Weighted clusters for the spin-1/2 XXZ model on the J₁–J₂ honeycomb lattice, J = (1, 1), Δ = 2

Spins 1/2 sit on the infinite J₁–J₂ honeycomb lattice. Its 2D cell has two sites (A1, A2), and A2(−1,0) is A2 shifted by (−1,0) cells. Each cell's nine bonds form two symmetry classes:
class 1, J₁ = 1: A1–A2, A1–A2(−1,0), A1–A2(0,−1) (first neighbours, making a connected net)
class 2, J₂ = 1: A1–A1(1,0), A1–A1(0,1), A1–A1(1,−1), A2–A2(1,0), A2–A2(0,1), A2–A2(1,−1) (second neighbours, making separate nets)
H = Σ J (SˣᵢSˣⱼ + SʸᵢSʸⱼ + Δ SᶻᵢSᶻⱼ) counts each bond once, with Δ = 2 and ħ = 1. Bound the ground-state energy per site, e.

Bounds are rounded outwards (lower ones down, upper ones up). Gaps and percentages come from the printed numbers.

Let t₁, t₂ be the means of ⟨SˣSˣ + SʸSʸ⟩ over each class and z₁, z₂ those of ⟨SᶻSᶻ⟩ over each class. Then e = 1.5 t₁ + 3t₂ + 3z₁ + 6z₂. One bond splits by its total Sᶻ, with levels −1, 0, 0.5. Term by term, e ≥ −(9/2) × 1 = −4.5000.

Any state bounds e from above. These repeat a unit along the given cell vectors, perhaps with commuting or disjoint gates on top, so that interval arithmetic can evaluate them on the infinite lattice.
optimized unit | repeated by | e ≤
four unentangled spins | (1,0) (1,−2) | −0.75 + 10⁻⁶
four spins with 18 commuting gates exp(−iθSᶻSᶻ), one a bond, in local axes | (1,0) (1,−2) | −0.8709
one 16-site cluster | (3,−2) (1,2) | −0.8439
one 16-site cluster joined by four 4-site gates | (2,0) (2,−4) | −0.8735

For Anderson's cluster bound, spread one cell's total couplings, 3 for t₁, 6 for t₂, 6 for z₁ and 12 for z₂, over the matching terms in a cluster, to make an operator W. Averaged over its symmetry copies, ⟨W⟩ = 2e in the ground state, so e ≥ λ/2 for its lowest eigenvalue λ. The weights can be tuned, and other terms added with weights that cancel over equivalent places, since neither changes that average. These are six of 50 clusters tried with tuned weights, each the best trade-off of bound and simplicity in its size range, except V, picked as a weaker contrast:
I, a triangle with two of its 14 neighbours: A1, A2, A1(1,0), A1(0,1), A1(1,−1)
II, A1 with six of its nine neighbours: A1, A2(−1,0), A2(0,−1), A1(−1,0), A1(0,−1), A1(1,−1), A1(−1,1)
III, A1 with eight of its nine neighbours: A1, A2(−1,0), A2(0,−1), A1(−1,0), A1(0,−1), A1(1,−1), A1(−1,1), A1(1,0), A1(0,1)
IV, A1 with its nine neighbours: A1, A2, A2(−1,0), A2(0,−1), A1(1,0), A1(−1,0), A1(0,1), A1(0,−1), A1(1,−1), A1(−1,1)
V, a class-2 triangle with nine of its 15 neighbours: A1, A1(1,0), A1(1,−1), A2, A2(0,−1), A2(1,−1), A1(0,1), A1(0,−1), A1(2,−1), A2(1,0), A2(−1,0), A2(1,−2)
VI, a class-1 bond with its twelve neighbours: A1, A2, A1(1,0), A1(0,1), A2(−1,0), A2(0,−1), A1(1,−1), A1(−1,1), A2(1,−1), A2(−1,1), A1(−1,0), A1(0,−1), A2(1,0), A2(0,1)

The table has certified lower bounds on e, with the number of free weights in brackets. The gap is from a row's best bound to the best trial state's energy, relative to that energy's magnitude, 0.8735.
cluster | sites | bonds by class | equal weights | tuned weights | added pair terms | added four-site terms | gap | seconds
I | 5 | 3+5 | −1.5678 | −1.3284 (6) | none free | −1.2438 (9) | 42% | 0.1
II | 7 | 6+8 | −1.4579 | −1.1518 (12) | none free | −1.1172 (39) | 28% | 0.4
III | 9 | 6+13 | −1.3201 | −1.0655 (18) | −1.0560 (28) | not run | 21% | 0.7
IV | 10 | 9+15 | −1.2203 | −1.0106 (8) | none free | −0.9897 (57) | 13% | 3
V | 12 | 12+18 | −1.1639 | −1.0641 (4) | −1.0625 (6) | −1.0287 (40) | 18% | 7
VI | 14 | 15+24 | −1.2081 | −0.9843 (20) | −0.9760 (38) | not run | 12% | 21
On VI, tuned weights close 67% of the gap from −1.2081 and added pair terms 2.5%. The 10 sites of IV beat the 12 of V by 0.039.

Number the sites of IV from 1 to 10. Each row's terms share its weight evenly.
for | terms | equal weight | mean in a ground state of that W | tuned weight
t₁ | 1–2, 1–3, 1–4 | 1 | −0.128 | 2.15
t₁ | 2–5, 2–7, 3–6, 3–10, 4–8, 4–9 | 2 | −0.109 | 0.85
t₂ | 1–5, 1–6, 1–7, 1–8, 1–9, 1–10 | 2.4 | −0.020 | 4.34
t₂ | 2–3, 2–4, 3–4 | 1.2 | −0.142 | 0.51
t₂ | 5–7, 6–10, 8–9 | 1.2 | −0.108 | 0.45
t₂ | 5–9, 6–8, 7–10 | 1.2 | −0.351 | 0.7
z₁ | 1–2, 1–3, 1–4 | 2 | −0.066 | 3.16
z₁ | 2–5, 2–7, 3–6, 3–10, 4–8, 4–9 | 4 | −0.061 | 2.84
z₂ | 1–5, 1–6, 1–7, 1–8, 1–9, 1–10 | 4.8 | −0.009 | 8.61
z₂ | 2–3, 2–4, 3–4 | 2.4 | −0.078 | 0.44
z₂ | 5–7, 6–10, 8–9 | 2.4 | −0.090 | 2.05
z₂ | 5–9, 6–8, 7–10 | 2.4 | −0.208 | 0.9
Equal weights let z₂ be −0.208 on 5–9 but −0.009 on the equivalent 1–5. Tuning gives these two terms the weights 0.30 and 1.4, and both means become −0.072 in a mixture of the tuned W's lowest states. For total Sᶻ = 0, 1, 2, 3, 4, W's lowest levels are −1.9627, −2.0211, −2.0215, −1.8504, −1.6170, and no other sector goes below the least of them. With these rounded weights, interval Cholesky factorization proves W ≥ −2.0215, so e ≥ −1.0108. The table's −1.0106 comes from a separate certificate, with the weights tuned to seven decimals.

The best lower bound is the table's entry for VI with added pair terms, whose certificate isn't printed. So −0.9760 ≤ e ≤ −0.8735, which is 0.1235 to 0.2260 below the unentangled state's −0.75. Diagonalizing 16 sites with periods (3,−2) (1,2) gives an uncertified −0.8905.
uncertified mean | optimum of cluster VI | best trial state | difference × coefficient in e
t₁ | −0.0630 | −0.0527 | 0.0155
t₂ | −0.0977 | −0.0464 | 0.1539
z₁ | −0.0528 | −0.0733 | −0.0615
z₂ | −0.0717 | −0.0726 | −0.0054
The last column adds up to 0.1025, which is cluster VI's gap.

Retuning cluster IV, without added terms, at other values of Δ gives these bounds, beside its uncertified means:
Δ | e ≥ | t₁ | t₂ | z₁ | z₂
0.5 | −0.6219 | −0.09 | −0.13 | −0.03 | −0.05
1 | −0.7305 | −0.08 | −0.12 | −0.04 | −0.06
1.5 | −0.8638 | −0.07 | −0.11 | −0.05 | −0.07
2.5 | −1.1667 | −0.06 | −0.09 | −0.06 | −0.07
3 | −1.3291 | −0.06 | −0.08 | −0.07 | −0.08
4 | −1.6672 | −0.05 | −0.07 | −0.07 | −0.08
Used as a trial state at another Δ, the original ground state has energy e + (1.5 z₁ + 3z₂)(Δ − 2), which can't be below that row's bound. Since e ≤ −0.8735, Δ = 4 gives 1.5 z₁ + 3z₂ ≥ (−1.6672 + 0.8735)/2 ≥ −0.397 and Δ = 0.5 gives 1.5 z₁ + 3z₂ ≤ (−0.6219 + 0.8735)/(−1.5) ≤ −0.167.